Necessary and sufficient conditions for the finite-range well 1 − √r to bind

In the continuum in three dimensions, H = −∇² − g v(r) (ħ = 1, mass ½), with v(r) = 1 − √r for r < 1 and v = 0 beyond. For angular momenta ℓ = 0, 1, 2, 3, 4, 7 and 15, bound the coupling at which the first bound state appears.

Bounds and their coefficients are rounded outwards (lower bounds down, sufficient couplings up). The table of lower bounds and the errors come from the printed numbers.

With t = ln r and λ = ℓ + ½, a sector binds exactly when some w(t), which stands for √r times the radial function, has ∫(w′² + λ²w²) dt < g∫q w² dt, where q = r²v. Hölder's inequality and the sharp Sobolev inequality on the line then require g^p I(p) ≥ C(2λ)^(2p−1), with I(p) = ∫q^p dt and C = p^p Γ(p)²/((p − 1)^(p−1) Γ(2p)) (Glaser–Martin–Grosse–Thirring). p = 1 is Bargmann's condition.

I(1) = ∫₀¹ [r − r^(3/2)] dr = 1/2 − 2/5 = 1/10 = 0.1, so g ≥ 20λ
I(5/4) ≈ 0.0470703, so g ≥ 29.727λ^(6/5)
I(3/2) ≈ 0.0227328, so g ≥ 31.823λ^(4/3)
I(2) = ∫₀¹ [r³ − 2r^(7/2) + r⁴] dr = 1/4 − 4/9 + 1/5 = 1/180 ≈ 0.00555556, so g ≥ 30.983λ^(3/2)
I(3) = ∫₀¹ [r⁵ − 3r^(11/2) + 3r⁶ − r^(13/2)] dr = 1/6 − 6/13 + 3/7 − 2/15 = 1/2730 ≈ 0.000366300, so g ≥ 26.987λ^(5/3)
I(4) = ∫₀¹ [r⁷ − 4r^(15/2) + 6r⁸ − 4r^(17/2) + r⁹] dr = 1/8 − 8/17 + 2/3 − 8/19 + 1/10 = 1/38760 ≈ 0.0000257998, so g ≥ 24.076λ^(7/4)
I(6) = ∫₀¹ [r¹¹ − 6r^(23/2) + 15r¹² − 20r^(25/2) + 15r¹³ − 6r^(27/2) + r¹⁴] dr = 1/12 − 12/25 + 15/13 − 40/27 + 15/14 − 12/29 + 1/15 = 1/7125300 ≈ 1.40345×10⁻⁷, so g ≥ 20.696λ^(11/6)
p → ∞ is Hardy's bound. q peaks at r ≈ 0.640, where dq/dr = 2r − 5r^(3/2)/2 vanishes, and q ≤ 0.08192 gives g ≥ 12.207λ².

The resulting lower bounds on g are:
ℓ | p = 1 | 5/4 | 3/2 | 2 | 3 | 4 | 6 | ∞
0 | 10.0 | 12.93 | 12.62 | 10.9 | 8.50 | 7.15 | 5.80 | 3.05
1 | 30.0 | 48.3 | 54.6 | 56.9 | 53.0 | 48.9 | 43.5 | 27.4
2 | 50.0 | 89.2 | 107 | 122.4 | 124.2 | 119.6 | 111 | 76.2
3 | 70.0 | 133 | 169 | 202 | 217.7 | 215.6 | 205 | 149
4 | 90.0 | 180 | 236 | 295 | 331.0 | 334.7 | 326 | 247
7 | 150 | 333 | 467 | 636 | 775 | 818 | 832.0 | 686
15 | 310 | 797 | 1229 | 1890 | 2600 | 2915 | 3148 | 2932

As v never rises, the s wave also needs √g ∫√v dr ≥ π/2 (Calogero–Cohn), and ∫√v dr ≈ 0.533333 gives g ≥ 8.6. Martin's s-wave condition is g² ∫v dr ∫r²v dr ≥ 1. Here ∫v dr = 1 − 2/3 = 1/3 ≈ 0.333333 and ∫r²v dr = 1/3 − 2/7 = 1/21 ≈ 0.0476190, so g ≥ 7.9.

Any trial w gives a sufficient coupling, the left side's integral over the right's. Calogero's has a kink at r = R, and the Sobolev optimizers are smooth.
ℓ = 0: √min(r/R, R/r) with R = 0.51 gives 1/0.067361, or 14.9. √sech(ln(r/0.46)) gives (3π/8)/0.0874205, or 13.48.
ℓ = 1: min(r/R, R/r)^(3/2) with R = 0.56 gives 3/0.039914, or 75.2. sech(3 ln(r/0.51)/2) gives 4/0.0677918, or 59.01.
ℓ = 2: min(r/R, R/r)^(5/2) with R = 0.58 gives 5/0.027929, or 180. sech²(5 ln(r/0.52)/4) gives 8/0.0615048, or 130.1.
ℓ = 3: min(r/R, R/r)^(7/2) with R = 0.6 gives 7/0.021301, or 329. sech²(7 ln(r/0.55)/4) gives (56/5)/0.0501726, or 223.3.
ℓ = 4: min(r/R, R/r)^(9/2) with R = 0.61 gives 9/0.017131, or 526. sech³(3 ln(r/0.56)/2) gives (576/35)/0.0481019, or 342.2.
ℓ = 7: min(r/R, R/r)^(15/2) with R = 0.63 gives 15/0.010677, or 1405. sech⁵(3 ln(r/0.58)/2) gives (2560/77)/0.0394476, or 842.9.
ℓ = 15: min(r/R, R/r)^(31/2) with R = 0.64 gives 31/0.0052572, or 5897. sech⁸(31 ln(r/0.62)/16) gives (1015808/12155)/0.0257404, or 3246.7.

A validated node count gives the true thresholds, and relative errors are measured from the middle of its interval. The table has them for the better upper bound and for the best finite p above. Its last columns share out the latter's loss, unless that is negligible, between the two inequalities, in the true state (uncertified).
ℓ | between | upper bound's error | p | its error | Hölder's share | Sobolev's
0 | 13.283 and 13.284 | 1.5% | 5/4 | 2.7% | 82% | 18%
1 | 58.612 and 58.613 | 0.68% | 2 | 2.9% | 83% | 17%
2 | 128.22 and 128.23 | 1.5% | 3 | 3.1% | 73% | 27%
3 | 221.94 and 221.95 | 0.61% | 3 | 1.9% | 78% | 22%
4 | 339.78 and 339.79 | 0.71% | 4 | 1.5% | 72% | 28%
7 | 838.60 and 838.61 | 0.51% | 6 | 0.79% | 66% | 34%
15 | 3239.87 and 3239.88 | 0.21% | 6 | 2.8% | 57% | 43%